LiH₃⁵⁺ as a butterfly: a lower bound from the local energy, built term by term

An electron moves around these fixed nuclei, with positions (x, y, z) in bohr:
  1: charge 3 at (0, 0.033, −0.015)
  2: charge 1 at (0, −0.467, −0.015)
  3: charge 1 at (0.375, −0.217, 0.21)
  4: charge 1 at (−0.375, −0.217, 0.21)
E is the ground-state energy. In atomic units, without the constant repulsion between the nuclei, H = −∇²/2 + V, where V is the sum over the nuclei of −(charge)/(distance from the nucleus). Write Δ for ∇².
A variational calculation with many Gaussians gives E ≈ −10.281 (computed). The task is to prove a lower bound without a basis set.

Terms that are alike share a coefficient, and are written as sums:
  Σ is over all the nuclei
  Σ_A is over nucleus 1
  Σ_B is over nucleus 2
  Σ_C is over nuclei 3 and 4
  Σ_K is over the pair (1, 2), 0.50 apart
  Σ_L is over the pairs (1, 3) and (1, 4), 0.50 apart
  Σ_M is over the pairs (2, 3) and (2, 4), 0.50 apart
Inside a sum, a is the electron's distance from the first nucleus and b from the second. So |∇a| = 1 and Δa = 2/a, and c = ∇a·∇b is the cosine of the angle between the directions to the two nuclei. Also r² = x² + y² + z².

The local energy of φ = exp(−S) is
  W = Hφ/φ = V + ΔS/2 − |∇S|²/2.
For any state ψ, integration by parts gives ⟨ψ|H − W|ψ⟩ = ∫|∇ψ − ψ∇φ/φ|²/2 ≥ 0, so E ≥ inf W (Barta's inequality). Here S must be finite inside the region. It may have cusps, but no kink across a surface, which would add a delta function to W. W is concave in the coefficients of S, so optimizing them is a convex problem with one constraint for each configuration, and only a few constraints are active. Adding a multiple of f to S changes W at the rate Δf/2 − ∇S·∇f. It can raise the best bound by at most its coefficient times the sum of these rates, weighted by the active constraints' Lagrange multipliers. Limits are for ε → 0⁺. Where W diverges, the constraint is that its leading coefficient is not negative, and the rates are those of that coefficient. The rates use the printed coefficients. Multipliers and optimized values are only computed. The multipliers add up to 1, apart from those where W diverges, and negligible ones are left out. “Proved” means that W ≥ the bound was verified for all configurations by interval arithmetic on boxes, with 1/r as a coordinate far away, and with each pole bounded through its coefficient. Proved bounds are rounded down, and the gaps and their percentages come from the bounds and E as printed.

Start with S = α Σ_A(a) + β Σ_B(a) + γ Σ_C(a), a product of orbitals on all the nuclei. W's poles at the nuclei must not be negative, so α ≥ 3, β ≥ 1 and γ ≥ 1. But far away all the ∇a are parallel, so |∇S|² tends to at least 36, and the best bound is only −18. S needs each cusp only near its own nucleus.

Each new term comes from a scan of simple ones, with additive constants sized from the variational calculation. Every candidate in turn is added, with all the coefficients roughly optimized, and one is picked by how close its bound comes to the computed E, with a penalty for a long formula. The other candidates shown are sampled afterwards, favouring those that gain, but leaving out any that beat it or nearly tie. Pairs of the candidates shown are tried too, though some may be skipped. A pair is kept only if it looks clearly better than those tried that include the term picked and have no tiny coefficient. The search also tries dropping a term that it added earlier. These tries are reported only when they are adopted.

Round 1. About 330 candidates are tried for a term δf, including these:
  f = ln(Σ_A(exp(−1.5a)) + 1.5 Σ_B(exp(−1.5a)) + Σ_C(exp(−1.5a))).
  f = Σ_L(ln(0.5 + (a − b)²)), Δf = Σ_L(4(a − b)/(a(0.5 + (a − b)²)) − 4(a − b)/(b(0.5 + (a − b)²)) + 4(1 − c)/(0.5 + (a − b)²) + 8(a − b)²(c − 1)/(0.5 + (a − b)²)²).
  f = ln(10 Σ_A(exp(−1.5a)) + Σ_B(exp(−1.5a)) + Σ_C(exp(−1.5a))).
  f = ln(5 Σ_A(exp(−3a)) + Σ_B(exp(−3a)) + Σ_C(exp(−3a))).
With all the coefficients optimized again:
  f | best δ | bound
  ln(Σ_A(exp(−1.5a)) + 1.5 Σ_B(exp(−1.5a)) + Σ_C(exp(−1.5a))) | −2.2 | −11.07
  Σ_L(ln(0.5 + (a − b)²)) | −0.31 | −12.07
  ln(10 Σ_A(exp(−1.5a)) + Σ_B(exp(−1.5a)) + Σ_C(exp(−1.5a))) | −4.4 | −10.57
  ln(5 Σ_A(exp(−3a)) + Σ_B(exp(−3a)) + Σ_C(exp(−3a))) | −0.78 | −10.67
Keep ln(10 Σ_A(exp(−1.5a)) + Σ_B(exp(−1.5a)) + Σ_C(exp(−1.5a))), so that S = α Σ_A(a) + β Σ_B(a) + γ Σ_C(a) + δ ln(10 Σ_A(exp(−1.5a)) + Σ_B(exp(−1.5a)) + Σ_C(exp(−1.5a))).
With δ = −4.3, γ = 0.04, β = 0.07 and α = −2.55, E ≥ −10.58 is proved, which leaves a gap of 0.30 to the computed E.
At the optimum, the active constraints are:
  (1) (0.003, 0.124, 0.234), 0.27 from nucleus 1: multiplier 0.63
  (2) (0, −0.5, −0.17), 0.16 from nucleus 2: multiplier 0.28
  (3) (0, 0.22, 0.03), 0.19 from nucleus 1: multiplier 0.09

Round 2. About 310 candidates are tried for a term ηf, including these:
  f = Σ_K(1/(0.2 + ab)), Δf = Σ_K(−2a/(b(0.2 + ab)²) − 2b/(a(0.2 + ab)²) − 2c/(0.2 + ab)² + 2a²/(0.2 + ab)³ + 2b²/(0.2 + ab)³ + 4abc/(0.2 + ab)³).
  f = Σ_K(ln(a² + b²)), Δf = Σ_K(12/(a² + b²) − 4a²/(a² + b²)² − 4b²/(a² + b²)² − 8abc/(a² + b²)²).
  f = Σ_M((a − b)²/(a + b)²), Δf = Σ_M(4(a − b)/(a(a + b)²) − 4(a − b)/(b(a + b)²) + 4(1 − c)/(a + b)² − 4(a − b)²/(a(a + b)³) − 4(a − b)²/(b(a + b)³) + 12(1 + c)(a − b)²/(a + b)⁴).
  f = Σ_L(ln(a + b)), Δf = Σ_L(2/(a(a + b)) + 2/(b(a + b)) − 2(1 + c)/(a + b)²).
With all the coefficients optimized again:
  f | rates at (1), (2), (3) | weighted sum | best η | bound
  Σ_K(1/(0.2 + ab)) | 9.5, −10, 7.4 | 3.9 | 0.0084 | −10.546
  Σ_K(ln(a² + b²)) | −4.9, −2.7, −7.3 | −4.5 | −0.0056 | −10.550
  Σ_M((a − b)²/(a + b)²) | 0.58, −5.0, 0.52 | −0.99 | −0.0075 | −10.571
  Σ_L(ln(a + b)) | −1.6, −6.5, −3.9 | −3.2 | −0.044 | −10.459
Keep Σ_L(ln(a + b)), so that S = α Σ_A(a) + β Σ_B(a) + γ Σ_C(a) + δ ln(10 Σ_A(exp(−1.5a)) + Σ_B(exp(−1.5a)) + Σ_C(exp(−1.5a))) + η Σ_L(ln(a + b)).
With η = −0.045, δ = −4.4, γ = 0.1, β = 0.09 and α = −2.59, E ≥ −10.465 is proved, which leaves a gap of 0.18.
At the optimum, the active constraints are:
  (1) (0, −0.57, −0.24), 0.25 from nucleus 2: multiplier 0.453
  (2) (0.17, −0.02, 0.13), 0.23 from nucleus 1: multiplier 0.29
  (3) (0, 0.18, 0.11), 0.19 from nucleus 1: multiplier 0.25
  (4) (0.47, −0.13, 0.22), 0.13 from nucleus 3: multiplier 0.007

Round 3. About 310 candidates are tried for a term ζf, including these:
  f = Σ_M((a − b)⁴), Δf = Σ_M(8(a − b)³/a − 8(a − b)³/b + 24(1 − c)(a − b)²).
  f = Σ_K(ln(a + b)), Δf = Σ_K(2/(a(a + b)) + 2/(b(a + b)) − 2(1 + c)/(a + b)²).
  f = Σ_A(a²/(0.3 + a)), Δf = Σ_A(6/(0.3 + a) − 6a/(0.3 + a)² + 2a²/(0.3 + a)³).
  f = Σ_K((a − b)²), Δf = Σ_K(12 − 4a/b − 4b/a − 4c).
  f = ln(Σ_A(exp(−1.5a)) + Σ_B(exp(−1.5a)) + 0.1 Σ_C(exp(−1.5a))).
  f = ln(Σ_A(exp(−4a)) + 2 Σ_B(exp(−4a)) + Σ_C(exp(−4a))).
  f = ln(Σ_A(exp(−1.5a)) + 2 Σ_B(exp(−1.5a)) + Σ_C(exp(−1.5a))).
With all the coefficients optimized again:
  f | rates at (1), (2), (3), (4) | weighted sum | best ζ | bound
  Σ_M((a − b)⁴) | −0.67, 0.24, 0.070, −2.9 | −0.24 | −0.068 | −10.451
  Σ_K(ln(a + b)) | −3.6, 0.94, −3.0, −3.8 | −2.1 | −0.032 | −10.410
  Σ_A(a²/(0.3 + a)) | −1.7, 1.8, 1.8, −1.2 | 0.19 | 0.035 | −10.454
  Σ_K((a − b)²) | −1.6, 0.89, −3.0, 0.70 | −1.2 | −0.019 | −10.445
  ln(Σ_A(exp(−1.5a)) + Σ_B(exp(−1.5a)) + 0.1 Σ_C(exp(−1.5a))) | 0.69, −1.6, −0.45, 1.7 | −0.25 | −0.096 | −10.442
  ln(Σ_A(exp(−4a)) + 2 Σ_B(exp(−4a)) + Σ_C(exp(−4a))) | 0.030, −3.0, −0.069, −9.8 | −0.94 | −0.057 | −10.434
  ln(Σ_A(exp(−1.5a)) + 2 Σ_B(exp(−1.5a)) + Σ_C(exp(−1.5a))) | 0.75, −2.0, 0.54, −0.80 | −0.11 | −0.34 | −10.439
Keep Σ_K(ln(a + b)), so that S = α Σ_A(a) + β Σ_B(a) + γ Σ_C(a) + δ ln(10 Σ_A(exp(−1.5a)) + Σ_B(exp(−1.5a)) + Σ_C(exp(−1.5a))) + η Σ_L(ln(a + b)) + ζ Σ_K(ln(a + b)).
With ζ = −0.03, η = −0.036, δ = −4.4, γ = 0.09, β = 0.115 and α = −2.574, E ≥ −10.413 is proved, which leaves a gap of 0.13.
At the optimum, the active constraints are:
  (1) (0, −0.51, −0.27), 0.26 from nucleus 2: multiplier 0.27
  (2) (0.55, −0.11, 0.24), 0.21 from nucleus 3: multiplier 0.25
  (3) (0, −0.09, 0.09), 0.16 from nucleus 1: multiplier 0.24
  (4) (0, 0.27, 0.05), 0.25 from nucleus 1: multiplier 0.24

Round 4. About 310 candidates are tried for a term κf, including these:
  f = y/√(0.05 + r²), Δf = 3r²y/((0.05 + r²)²√(0.05 + r²)) − 5y/((0.05 + r²)√(0.05 + r²)).
  f = ln(Σ_A(exp(−6a)) + Σ_B(exp(−6a)) + 0.7 Σ_C(exp(−6a))).
  f = x²/√(0.05 + r²), Δf = −7x²/((0.05 + r²)√(0.05 + r²)) + 3r²x²/((0.05 + r²)²√(0.05 + r²)) + 2/√(0.05 + r²).
  f = ln(2 Σ_A(exp(−4a)) + Σ_B(exp(−4a)) + Σ_C(exp(−4a))).
One more from the sample is left out, because its weighted sum of rates is unreliable.
With all the coefficients optimized again:
  f | rates at (1), (2), (3), (4) | weighted sum | best κ | bound
  y/√(0.05 + r²) | 2.4, −0.88, 15, −14 | 0.67 | 0.0090 | −10.404
  ln(Σ_A(exp(−6a)) + Σ_B(exp(−6a)) + 0.7 Σ_C(exp(−6a))) | −0.47, −4.0, −9.1, 1.6 | −2.9 | −0.018 | −10.382
  x²/√(0.05 + r²) | 1.6, −4.5, 3.9, 2.8 | 0.92 | 0.0051 | −10.406
  ln(2 Σ_A(exp(−4a)) + Σ_B(exp(−4a)) + Σ_C(exp(−4a))) | 2.9, 0.30, −9.1, 1.4 | −0.99 | −0.064 | −10.370
Keep ln(2 Σ_A(exp(−4a)) + Σ_B(exp(−4a)) + Σ_C(exp(−4a))), so that S = α Σ_A(a) + β Σ_B(a) + γ Σ_C(a) + δ ln(10 Σ_A(exp(−1.5a)) + Σ_B(exp(−1.5a)) + Σ_C(exp(−1.5a))) + η Σ_L(ln(a + b)) + ζ Σ_K(ln(a + b)) + κ ln(2 Σ_A(exp(−4a)) + Σ_B(exp(−4a)) + Σ_C(exp(−4a))).
With κ = −0.06, ζ = −0.037, η = −0.036, δ = −3.46, γ = 0.132, β = 0.168 and α = −1.53, E ≥ −10.372 is proved, which leaves a gap of 0.091.
At the optimum, the active constraints are:
  (1) (0, 0.09, 0.36), 0.38 from nucleus 1: multiplier 0.555
  (2) (0, −0.65, −0.16), 0.23 from nucleus 2: multiplier 0.31
  (3) (0, −0.17, 0.07), 0.22 from nucleus 1: multiplier 0.13
  (4) (0.56, −0.2, 0.27), 0.20 from nucleus 3: multiplier 0.005
  (5) (ε, 0.033, −0.015), on nucleus 1: εW → α − 1.31δ + 3.97η + 2ζ − 3.33κ − 3 (to three digits), multiplier 0.82

Round 5. About 270 candidates are tried for a term νf, including these:
  f = Σ_L(b/(0.1 + a)), Δf = Σ_L(2/(b(0.1 + a)) − 2b/(a(0.1 + a)²) − 2c/(0.1 + a)² + 2b/(0.1 + a)³).
  f = Σ_L(b/(0.3 + a)), Δf = Σ_L(2/(b(0.3 + a)) − 2b/(a(0.3 + a)²) − 2c/(0.3 + a)² + 2b/(0.3 + a)³).
  f = Σ_K(1/(a + b)), Δf = Σ_K(−2/(a(a + b)²) − 2/(b(a + b)²) + 4(1 + c)/(a + b)³).
  f = ln(Σ(1/(1 + a))), for which, with m for the sum, ∇m = Σ((−1/(1 + a)²)∇a), Δm = Σ(2/(1 + a)³ − 2/(a(1 + a)²)) and Δf = Δm/m − |∇m|²/m².
With all the coefficients optimized again:
  f | rates at (1), (2), (3), (4), (5) | weighted sum | best ν | bound
  Σ_L(b/(0.1 + a)) | 10, 1.3, 28, 2.2, −100 | −72 | −0.00021 | −10.363
  Σ_L(b/(0.3 + a)) | 3.8, −0.19, 11, 0.77, −11 | −5.5 | −0.0014 | −10.365
  Σ_K(1/(a + b)) | 4.8, 6.8, −23, 3.7, −4.0 | −1.5 | −0.024 | −10.355
  ln(Σ(1/(1 + a))) | 0.58, 0.89, −1.9, 0.78, −0.33 | 0.084 | 0.33 | −10.351
Keep ln(Σ(1/(1 + a))), so that S = α Σ_A(a) + β Σ_B(a) + γ Σ_C(a) + δ ln(10 Σ_A(exp(−1.5a)) + Σ_B(exp(−1.5a)) + Σ_C(exp(−1.5a))) + η Σ_L(ln(a + b)) + ζ Σ_K(ln(a + b)) + κ ln(2 Σ_A(exp(−4a)) + Σ_B(exp(−4a)) + Σ_C(exp(−4a))) + ν ln(Σ(1/(1 + a))).
With ν = 0.33, κ = −0.08, ζ = −0.03, η = −0.028, δ = −3.38, γ = 0.17, β = 0.204 and α = −1.427, E ≥ −10.353 is proved, which leaves a gap of 0.072.

In all, S = −1.427 Σ_A(a) + 0.204 Σ_B(a) + 0.17 Σ_C(a) − 3.38 ln(10 Σ_A(exp(−1.5a)) + Σ_B(exp(−1.5a)) + Σ_C(exp(−1.5a))) − 0.028 Σ_L(ln(a + b)) − 0.03 Σ_K(ln(a + b)) − 0.08 ln(2 Σ_A(exp(−4a)) + Σ_B(exp(−4a)) + Σ_C(exp(−4a))) + 0.33 ln(Σ(1/(1 + a)))
gives E ≥ −10.353. The gap is 0.70% of the binding energy, −E.